How a Zeeman field on C3 polarizes the rest of 2-aminophenol

2-Aminophenol, C₆H₇NO, is the planar ring C(OH)–C(NH₂)–CH–CH–CH–CH, numbered 1 to 6 in that order, with O7 on C1 and N8 on C2. The ring atoms lie on a circle in the yz plane, with z pointing from its centre to C1 and numbers increasing from +z towards +y, and outside bonds are radial (120° angles within substituents, O–H turned towards the next ring atom). It has C1–C2 = 1.43, C2–C3 = 1.40, C3–C4 = 1.40, C4–C5 = 1.40, C5–C6 = 1.40, C6–C1 = 1.39, C1–O7 = 1.36, C2–N8 = 1.39, O–H = 0.97, N–H = 1.01 and C–H = 1.09 Å. Ĥ is the Coulomb Hamiltonian of 10 π electrons (48 more are frozen) in 8 orbitals: π₁² π₂² π₃² π₄² π₅² of Hartree–Fock (RHF) in cc-pVDZ, and the 3 virtual π combinations closest to the STO-3G space. Its rounded integrals define a finite-basis problem, not the continuum one. Energies are in Eh, with totals counted from E(RHF) = −360.604 Eh. The Fock levels are π₁ −0.589 (55% on O7), π₂ −0.505 (35% on N8), π₃ −0.439 (32% on N8), π₄ −0.318 (31% each on C3 and C6), π₅ −0.273 (22% on C5), π₆ 0.251 (28% each on C3 and C6), π₇ 0.260 (32% on C2) and π₈ 0.476 (17% each on C1 and C2). Percentages are uncertified weights of orbitals on atoms and, below, of vectors in excitations i → a of the RHF determinant (only the largest are listed).

ψ is the lowest of 1176 ¹A′ states (in Cs), with energy E₀. Let O_b be the π spin S_z on atom b, in Löwdin-orthogonalized projections of the valence STO-3G functions. Adding −εO_a to Ĥ, where a is C3, changes ⟨O_b⟩ by εR_b to first order. Bound R_b, first when b is O7. Bounds are rounded outwards. Widths are taken from the printed bounds; other table entries, intermediate steps and diagnostics use unrounded values.

As an exception, the self-response's ratio to the uncoupled one comes from the printed numbers. Its range is rounded outwards.

R_b = 2⟨f|K⁻¹|g⟩, where K = Ĥ − E₀, and f and g are O_aψ and O_bψ, both triplets. An untimed diagonalization, then verified, supplies ψ and the gap in K ⪰ Δ for each symmetry in which f has a part:
symmetry | states | lowest state | Δ | f consists of | ‖f‖ | ‖g‖ | ⟨f, g⟩
³A′ | 1512 | 52% π₅ → π₇ | 0.186 | 34% π₄ → π₆ and 16% π₄ → π₈ | 0.3954 | 0.1435 | 0.0011

For any x and y, with residuals r = f − Kx and s = g − Ky, J = ⟨f, y⟩ + ⟨x, s⟩ is off by ⟨r|K⁻¹|s⟩. As ‖2K⁻¹ − 1/Δ‖ ≤ 1/Δ, R_b lies in 2J + (⟨r, s⟩ ± ‖r‖‖s‖)/Δ (Barnsley–Robinson). With x = y = 0 this is (0.001088 ± 0.3954×0.1435)/0.186 ≈ [−0.30, 0.32]. Taking x = f/ω, with f's mean excitation energy ω = 0.291, and y likewise, gives 0.0119 + (0.001198 ± 0.1679×0.03259)/0.186 ≈ [−0.012, 0.048]. Later rows make J stationary in larger spaces: the span of O_cψ over all atoms c, or excitations of the determinant. Widths are relative to the uncertified R_b = 0.0244.
x and y | dimension | ms | 2J | centre shift | ± | R_b | relative width | R_a
x = y = 0 | 0 | 17 | 0 | 0.006 | 0.305 | [−0.30, 0.32] | 2540% | [0.00, 1.69]
x ∝ f, y ∝ g | 1 | 23 | 0.0119 | 0.0064 | 0.0294 | [−0.012, 0.048] | 246% | [1.07, 1.38]
span of all O_cψ | 7 | 22 | 0.018 | 0.0083 | 0.0222 | [0.004, 0.049] | 184% | [1.10, 1.41]
singles | 15 | 34 | 0.018 | 0.015 | 0.17 | [−0.14, 0.21] | 1430% | [0.88, 2.21]
up to doubles | 150 | 34 | 0.015 | 0.02 | 0.144 | [−0.11, 0.18] | 1190% | [0.97, 2.14]
up to triples | 600 | 47 | 0.0243 | 0.0007 | 0.0117 | [0.013, 0.037] | 98% | [1.19, 1.31]
up to quadruples | 1170 | 110 | 0.0241 | 0.0015 | 0.0053 | [0.020, 0.031] | 45% | [1.203, 1.255]
up to quintuples | 1467 | 140 | 0.024366 | −0.0000041 | 0.0000179 | [0.024344, 0.024380] | 0.15% | [1.208097, 1.208151]

The 7 vectors made from the correlated ψ give an interval 6.4 times narrower than the 150 excitations of the determinant.

For all atoms, beside the uncertified sum over uncoupled RHF orbitals:
b | bonds from C3 | ⟨f, g⟩ | uncoupled | x ∝ f, y ∝ g | span of all O_cψ | up to quintuples | first of all the trial spaces to fix the sign
C3 | 0 | 0.1563 | 0.368 | [1.07, 1.38] | [1.10, 1.41] | [1.208097, 1.208151] | x ∝ f, y ∝ g
C2 | 1 | −0.0753 | −0.139 | [−0.78, −0.44] | [−0.79, −0.51] | [−0.620108, −0.620013] | x ∝ f, y ∝ g
C4 | 1 | −0.0768 | −0.141 | [−0.79, −0.48] | [−0.82, −0.51] | [−0.632432, −0.632386] | x ∝ f, y ∝ g
C1 | 2 | 0.0128 | −0.0003 | [0.02, 0.40] | [0.11, 0.41] | [0.239327, 0.239407] | x ∝ f, y ∝ g
C5 | 2 | 0.0151 | 0.004 | [0.11, 0.43] | [0.16, 0.47] | [0.289675, 0.289727] | x ∝ f, y ∝ g
N8 | 2 | −0.0077 | −0.023 | [−0.121, −0.043] | [−0.126, −0.067] | [−0.092995, −0.092952] | x ∝ f, y ∝ g
C6 | 3 | −0.0255 | −0.068 | [−0.55, −0.24] | [−0.59, −0.29] | [−0.416134, −0.416086] | x ∝ f, y ∝ g
O7 | 3 | 0.0011 | −0.001 | [−0.012, 0.048] | [0.004, 0.049] | [0.024344, 0.024380] | span of all O_cψ

Alternation of the sign with the number of bonds provably fails at N8 and O7. By the best bounds on R_a, the self-response is 3.28 to 3.29 times the uncoupled one.